16 pairs in 24 levels of a rectangular box, with constant pairing

A grain has 24 twofold levels at ε₁, …, ε₂₄ = 0, 0.8, 1.9, 3.1, 3.8, 5.9, 7.7, 9.6, 10.5, 10.5, 10.5, 11.7, 13.2, 13.4, 13.4, 16.3, 17.2, 17.4, 18, 19.2, 19.4, 20.3, 20.9, 23. With b_i† creating a pair in level i and n_i = b_i†b_i = 0 or 1, H = Σ 2ε_i n_i − Σ G_ij b_i†b_j, where G_ij = 0.2 for all i and j. Bound the lowest energy E of 32 electrons that are all paired (735,471 states).

Bounds are rounded outwards (lower ones down, upper ones up). Gaps come from the printed numbers.

The best single filling of 16 levels gives E ≤ 264.6 − 3.2 = 261.4. Second-order perturbation theory lowers that by 0.2²/1.8 + 0.2²/2.2 + 0.2²/3.4 + 0.2²/5.8 + … (128 terms) ≈ 0.331, to 261.069, which the bounds below show to be over E. ⟨H⟩ is linear in the positive matrix P_ij = ⟨b_i†b_j⟩ of trace 16, and a single pair's energies are ≥ −0.32, 1.36, 3.56, 5.96, 7.40, …, so E ≥ 16·(−0.32) = −5.12. Yang's cap of 16·9/24 = 6 on P's eigenvalues gives E ≥ 6·(−0.32) + 6·1.36 + 4·3.56 ≥ 20.48.

Projected BCS gives E ≤ 260.916, a gain of 0.484 on the single filling, and gaps are shares of that. Minimizing ⟨H⟩ under more and more conditions that every state obeys (⪰ 0 marks a Gram matrix) gives lower bounds:
(1) P ⪰ 0, ⟨n_i⟩ ≤ 1 and Σ⟨n_i⟩ = 16 (300 moments, 0.1 s): E ≥ 204.123, gap 11734%. This optimum has |P(1,2)| = 1.00, above √((1 − ⟨n₁⟩)(1 − ⟨n₂⟩)) = √((1 − 1.00)(1 − 1.00)), which (2) forbids.
(2) Holes, ⟨b_i b_j†⟩ ⪰ 0 (300 moments, 0.1 s): E ≥ 260.868, gap 9.9%.
(3) Positive density matrices for all 276 sets of two levels (576 moments, 0.8 s): E ≥ 260.868, no gain to these digits.
(4) ⟨n_i n_j⟩ ⪰ 0 and Σ_j ⟨n_i n_j⟩ = 16⟨n_i⟩ (576 moments, 0.7 s): E ≥ 260.868, no gain to these digits.
(5) The 48 matrices ⟨m b_i†b_j + (1 − m) b_j b_i†⟩ ⪰ 0, with m = n_k or 1 − n_k and i, j ≠ k (576 moments, 2 s): E ≥ 260.868, no gain to these digits.
At (5), dropping (2) gives 260.858, (3) gives 260.868 and (4) gives 260.868.

Some of the moments at some of these optima (uncertified), beside the trial states':
optimum | (1) | (2) | (4) | projected BCS
⟨n₁⟩ | 1.00 | 1.00 | 1.00 | 1.00
⟨n₁₃⟩ | 1.00 | 0.99 | 0.99 | 0.99
⟨n₁₄⟩ | 1.00 | 0.99 | 0.99 | 0.99
⟨n₁₅⟩ | 1.00 | 0.99 | 0.99 | 0.99
⟨n₁₆⟩ | 0.27 | 0.91 | 0.91 | 0.94
⟨n₁₇⟩ | 0.17 | 0.05 | 0.05 | 0.03
⟨n₁₈⟩ | 0.15 | 0.04 | 0.04 | 0.02
⟨n₁₉⟩ | 0.12 | 0.02 | 0.02 | 0.02
⟨n₂₀⟩ | 0.08 | 0.01 | 0.01 | 0.01
⟨n₂₄⟩ | 0.03 | 0.002 | 0.002 | 0.002
P(16,1) | 0.52 | 0.01 | 0.01 | 0.005
P(16,15) | 0.52 | 0.03 | 0.02 | 0.02
P(16,17) | 0.21 | 0.19 | 0.19 | 0.13
P(16,18) | 0.20 | 0.16 | 0.16 | 0.12
P(16,24) | 0.09 | 0.03 | 0.03 | 0.04
P's top eigenvalue | 16.00 | 1.16 | 1.16 | 1.13

So E is 260.868 to 260.916, with the lower bound from step (2), whose own certificate isn't printed. Other sectors are bounded by separate runs of step (5) and of the trial states. With levels 16 and 17 blocked by single electrons (energy 16.3 + 17.2) and 15 pairs in the rest, the total is 262.225 to 262.231. Breaking that pair changes the energy by 1.309 to 1.363, against 0.9 without interaction. With levels 15 and 17 blocked by single electrons (energy 13.4 + 17.2) and 15 pairs in the rest, the total is 265.057 to 265.078. Breaking that pair changes the energy by 4.141 to 4.210, against 3.8 without interaction.